Both bounds from the moments of r₁₂: masses 3/2 and 1 with the repulsion 1/(3r)

In the 3D continuum, two particles around a fixed centre have, in scaled units,
H = p₁²/3 + p₂²/2 − 1/r₁ − 1/r₂ + V, with V = 1/(3r₁₂).
Bound the lowest energy E.

Final and intermediate bounds are rounded outwards (lower ones down, upper ones up), with their terms rounded in the safe direction and Δ down. Gaps come from the printed bounds.

1. The bare state. Without V the ground state is φ = exp(−3r₁/2 − r₂), at −5/4, and the next level is 3/8 higher. That alone gives E ≥ −1.25. Convolving the two clouds gives u = r₁₂ the density −(20.736u − 12.96u²)e^(−2u) + (20.736u + 8.64u²)e^(−3u), so
⟨1/u⟩ = 0.744, ⟨u⟩ = 1.852, ⟨u²⟩ = 13/3, ⟨u³⟩ = 27491/2250, ⟨u⁴⟩ = 725/18, ⟨u⁵⟩ = 410329/2700.

2. Lower bounds. For any f(u), write ⟨f⟩φ as fφ plus a part orthogonal to φ. A state's overlap with the first is limited by its ⟨V⟩, and with the second by its excitation energy, through Cauchy–Schwarz. So E ≥ −5/4 + Δ whenever 0 < Δ < 3/8 and ⟨f⟩²/Δ ≥ ⟨f²/V⟩ + Var f/(3/8 − Δ).
f = 1 is Bazley's choice: ⟨1/V⟩ ≤ 5.556 allows Δ = 0.1799, so E ≥ −1.0701.
f = 1 − 0.15u: f² = 1 − 0.3u + 0.0225u², ⟨f⟩ ≥ 0.7222, ⟨f²/V⟩ ≤ 2.4808 and Var f ≤ 0.02033. As 0.7222²/0.2007 ≥ 2.4808 + 0.02033/(3/8 − 0.2007), E ≥ −1.0493.
f = 1 − 0.26u + 0.025u²: f² = 1 − 0.52u + 0.1176u² − 0.013u³ + 0.000625u⁴, ⟨f⟩ ≥ 0.62681, ⟨f²/V⟩ ≤ 1.8208 and Var f ≤ 0.02001. As 0.62681²/0.2028 ≥ 1.8208 + 0.02001/(3/8 − 0.2028), E ≥ −1.0472.

3. Upper bounds. The trial state g(u)φ lies ⟨(5/6)g′² + Vg²⟩/⟨g²⟩ above −5/4.
g = 1: E ≤ −5/4 + 0.248 = −1.002.
g = 1 + 0.2u: g² = 1 + 0.4u + 0.04u² and g′² = 0.04, so E ≤ −5/4 + (0.03334 + 0.40603)/1.9141 ≤ −1.0204.
A quadratic term would gain less than 0.0004 (uncertified).

Result: −1.0472 ≤ E ≤ −1.0204. Relative to the trial energy's rise above step 1, 0.2296, the gaps are 21.6% (constant f), 12.6% (linear f) and 11.7% (quadratic f). A large basis gives −1.0245 (uncertified), 0.0227 above the lower bound and 0.0041 below the upper.